Bound states of a waveguide link with two leads

· · · A → · ·
· · · B · · ·
· · · C · · ·
D E F G · · ·
H · I J K L M
· · N O · ↓ ·

A to O are unit squares. Each arrow continues its row or column to infinity. With hard walls, bound the eigenvalues λₙ of −∇² below the continuum.

Bounds are rounded outwards (lower ones down, upper ones up). Gaps and binding energies come from the printed numbers.

The leads are 1 wide, so the continuum's edge is π² = 9.869604. Hersch's method gives each shared border its own number p, and adds p∫ψ² over that border to the energy on one side and −p∫ψ² on the other, which changes nothing in total. Each piece then separates into intervals with these Robin coefficients at their ends (∞ at walls), and λ₁ is at least the lowest piece's level. The table gives each interval's two coefficients and its ground state, with rounded constants and coordinates measured within the piece, and adds up the exact levels, each rounded down.

piece | x ends: ground state | y ends: ground state | level ≥
A | (∞, 2.63): sin(2.40x) | (−1.79, ∞): sinh(1.67(1−y)) | 5.76 − 2.78 = 2.98
B | (∞, ∞): sin(πx) | (−2.62, 1.79): cosh(2.63(1−y) + 0.83) | 9.86 − 6.90 = 2.96
C | (∞, ∞): sin(πx) | (−2.62, 2.62): exp(−2.62y) | 9.86 − 6.87 = 2.99
D | (∞, −1.79): sinh(1.67x) | (2.65, ∞): sin(2.40(1−y)) | −2.78 + 5.78 = 3.00
E | (1.79, −2.62): cosh(2.63x + 0.83) | (∞, ∞): sin(πy) | −6.90 + 9.86 = 2.96
F | (2.62, −0.31): sin(0.908x + 0.33) | (−0.15, ∞): sin(1.47(1−y)) | 0.82 + 2.15 = 2.97
G | (0.31, ∞): sin(1.75(1−x)) | (−0.76, 2.62): sinh(0.285(1−y) + 0.11) | 3.05 − 0.09 = 2.96
H | (∞, ∞): sin(πx) | (∞, −2.65): sinh(2.62y) | 9.86 − 6.88 = 2.98
I | (∞, −0.09): sin(1.51x) | (0.63, 0.15): cos(0.829y − 0.65) | 2.28 + 0.68 = 2.96
J | (0.09, 2.62): sin(1.21(1−x) + 0.43) | (0.98, 0.76): cos(1.23y − 0.67) | 1.46 + 1.50 = 2.96
K | (−2.62, 1.69): cosh(2.63(1−x) + 0.76) | (∞, ∞): sin(πy) | −6.90 + 9.86 = 2.96
L | (−1.69, 2.65): sinh(1.66(1−x) + 0.74) | (2.63, ∞): sin(2.40(1−y)) | −2.77 + 5.76 = 2.99
M | (−2.65, ∞): sinh(2.62(1−x)) | (∞, ∞): sin(πy) | −6.88 + 9.86 = 2.98
N | (∞, −0.24): sin(1.40x) | (∞, −0.63): sin(1.02y) | 1.96 + 1.03 = 2.99
O | (0.24, ∞): sin(1.71(1−x)) | (∞, −0.98): sin(0.244y) | 2.92 + 0.05 = 2.97

The leads at A and L, with p = −2.63, have π² − 2.63² ≥ 2.95. So λ₁ ≥ 2.95.

Cutting off a lead 1.5 widths down with a Robin wall of coefficient κ leaves a tail that costs at least its threshold minus κ². So λₙ is at least the smaller of that and the cut region's n-th level, which finite elements bound by Lehmann–Goerisch. The same functions, with tails that decay at the rate κ, give upper bounds. Binding is the edge minus the upper bound.

n | κ | lower | upper | binding/edge | gap/binding
1 | 2.592 | 3.14913 | 3.14916 | 68.1% | 0.00045%
2 | 1.891 | 6.29271 | 6.29276 | 36.2% | 0.0014%
3 | 1.386 | 7.94759 | 7.94808 | 19.5% | 0.026%
4 | 1.062 | 8.73946 | 8.73965 | 11.4% | 0.017%
5 | 0.8339 | 9.17362 | 9.17387 | 7.05% | 0.036%
6 | 0.5937 | 9.51641 | 9.51688 | 3.57% | 0.13%

Neumann cuts at the arrows' tails leave level 7 at or above 10.31, so exactly six levels lie below the edge. The maps give the trial probabilities in percent (uncertified), with the sign of ψ, or ± where both signs matter.

n = 1, with under 1% in the leads:
 ·  ·  · <1  ·  ·  ·
 ·  ·  · <1  ·  ·  ·
 ·  ·  · <1  ·  ·  ·
<1 <1 11 12  ·  ·  ·
<1  · 26 34  1 <1 <1
 ·  ·  7  9  ·  ·  ·

n = 2, with under 1% in the leads:
  ·   ·   ·  <1   ·   ·   ·
  ·   ·   ·  <1   ·   ·   ·
  ·   ·   ·  +2   ·   ·   ·
 <1  +1 +23 +21   ·   ·   ·
 <1   ·  ±9  ±9  <1  <1  <1
  ·   · −17 −18   ·   ·   ·

n = 3, with 17% in the leads:
  ·   ·   ·  <1   ·   ·   ·
  ·   ·   ·  <1   ·   ·   ·
  ·   ·   ·  <1   ·   ·   ·
 <1  <1  −1  <1   ·   ·   ·
 <1   ·  −2  +3 +13 +56  +7
  ·   ·  −1  <1   ·   ·   ·

n = 4, with 3% in the leads:
  ·   ·   ·  <1   ·   ·   ·
  ·   ·   ·  <1   ·   ·   ·
  ·   ·   ·  +1   ·   ·   ·
 −5  −9 −15  +7   ·   ·   ·
 −1   · −13 +25  +6  −6  −1
  ·   ·  −7  ±1   ·   ·   ·

n = 5, with 28% in the leads:
  ·   ·   · +45   ·   ·   ·
  ·   ·   · +22   ·   ·   ·
  ·   ·   ·  +4   ·   ·   ·
 <1  <1  <1  <1   ·   ·   ·
 <1   ·  <1  −1  <1  <1  <1
  ·   ·  <1  <1   ·   ·   ·

n = 6, with 1% in the leads:
  ·   ·   ·  <1   ·   ·   ·
  ·   ·   ·  <1   ·   ·   ·
  ·   ·   ·  <1   ·   ·   ·
+49 +20  ±1  ±1   ·   ·   ·
+14   ·  −3  +6  +2  −1  <1
  ·   ·  −1  +1   ·   ·   ·